How low can the lattice energy of rigid-ion BaZnO₂ be, over all crystal structures?

Ions are modelled as classical hard spheres with central point charges: Ba²⁺ of radius 1.4 Å, Zn²⁺ of radius 0.6 Å and O²⁻ of radius 1.4 Å. Two ions that don't overlap have the energy Z_i Z_j/r, with r in Å, so the unit is e²/(4πε₀ Å), about 14.4 eV. The radii only define a model, which needn't reproduce a real compound. Bound E₀, the infimum of the Ewald energy per formula unit over all periodic arrangements with the composition BaZnO₂, at any density and with any cell.

Bounds are rounded outwards (lower ones down, upper ones up), and the separate crystals' energies up. Gaps come from the printed bounds, as does the final percentage saved, which is rounded up.

Onsager spreads each charge over its ion's surface. By Newton's theorem no pair energy changes, and the total with the self-energies Z²/(2R) is a nonnegative field energy. So E₀ ≥ −(4/1.4 + 4/0.6 + 8/1.4)/2 ≈ −(2.8571 + 6.6667 + 5.7143)/2 ≥ −7.62. Shells of like sign may overlap, since that only lowers their repulsion. So the cations' shells can grow by δ if the anions' shrink by δ. The best δ solves 4/(1.4 + δ)² + 4/(0.6 + δ)² = 8/(1.4 − δ)², and δ = 0.29 gives E₀ ≥ −(4/1.69 + 4/0.89 + 8/1.11)/2 ≈ −(2.3669 + 4.4944 + 7.2072)/2 ≥ −7.04.

The contact distances are Ba–Ba 2.8, Ba–Zn 2, Ba–O 2.8, Zn–Zn 1.2, Zn–O 2, O–O 2.8, and the radius ratios are 1.00 and 0.43. Each structure type (or its antitype) below has its free parameters tuned within a range and is shrunk until ions touch. Only the nearest shells are listed.
type | O around Ba | O around Zn | touching, to 0.5% | volume (Å³) | E, at most
α-NaFeO₂ (c/a = 5.86) | 6 at 2.80, 2 at 4.22 | 6 at 2.15, 6 at 3.88 | Ba–O | 57.0 | −5.440
γ-LiFeO₂ (c/a = 1.8) | 4 at 2.80, 2 at 2.96 | 2 at 2.01, 4 at 2.80 | Ba–O, Zn–O | 75.6 | −5.386
chalcopyrite (c/a = 1.5) | 4 at 2.80, 4 at 3.93 | 4 at 2.19, 4 at 4.30 | Ba–O | 87.7 | −5.338
The first is R-3m (hexagonal axes) with a = 3.231 and c/a = 5.859, Ba at (0, 0, 0), Zn at (0, 0, 1/2), O at (0, 0, 0.223). Separate crystals, BaO (CsCl type, −2.518) + ZnO (rock salt type, −3.495), give −6.013, which is lower.
The α-NaFeO₂ type lies 1.6 above the better smearing bound. Overlapping shells account (from unrounded values) for 0.5% (Ba–Ba), and field energy for the rest.

More generally, replace each pair energy by a smooth h_ij(r) that is no larger beyond contact. If the matrix of Fourier transforms ĥ_ij(k) is positive semidefinite, the sum of h over all pairs and self-pairs is a sum of squares over k, so E₀ ≥ −[h_BaBa(0) + h_ZnZn(0) + 2h_OO(0)]/2. A semidefinite program takes h_ij as a Gaussian-smoothed pair energy plus a polynomial in r² times a Gaussian, and interval arithmetic verifies it. Its dual is the relaxed optimum, a set of neighbour shells (uncertified, and counted only above 0.02 neighbours) that no crystal need have. Gaps are relative to the best lattice energy found.
method | O touching Ba | O touching Zn | h_BaBa(0), h_ZnZn(0), h_OO(0) | lower bound | gap | seconds (per Gaussian width)
ionic radii | – | – | 2.857, 6.667, 2.857 | −7.62 | 27% | –
shifted radii | – | – | 2.367, 4.494, 3.604 | −7.04 | 17% | –
degree 3 | 6.71 | 11 | 2.256, 4.362, 3.226 | −6.535 | 8.7% | 1.4
degree 7 | 5.44 | 9.3 | 2.129, 3.961, 3.271 | −6.316 | 5.0% | 2.7
degree 15 | 5.46 | 9.22 | 2.133, 3.978, 3.245 | −6.301 | 4.8% | 3.8
degree 23 | 5.47 | 9.21 | 2.1336, 3.9780, 3.2434 | −6.300 | 4.8% | 7.1
So −6.300 ≤ E₀ ≤ −6.013.

nearest shells | relaxed optimum | α-NaFeO₂ type
Ba around Ba | 12.6 at 6.51, 3.93 at 8.94 | 6 at 3.23, 6 at 5.60
Zn around Ba | 5.5 at 3.29, 8.08 at 4.56 | 6 at 3.66, 6 at 4.89
O around Ba | 5.47 at 2.80, 14.1 at 4.83 | 6 at 2.80, 2 at 4.22
Zn around Zn | 7.28 at 2.34, 13.1 at 3.65 | 6 at 3.23, 6 at 5.60
O around Zn | 9.21 at 2.00, 25.2 at 3.87 | 6 at 2.15, 6 at 3.88
O around O | 10.9 at 2.86, 8.87 at 4.13 | 3 at 2.83, 6 at 3.23
Without the hard cores between like charges, the gap grows by less than a hundredth of itself.

So forming BaZnO₂ from the separate crystals above can save at most 4.8% of their lattice energy.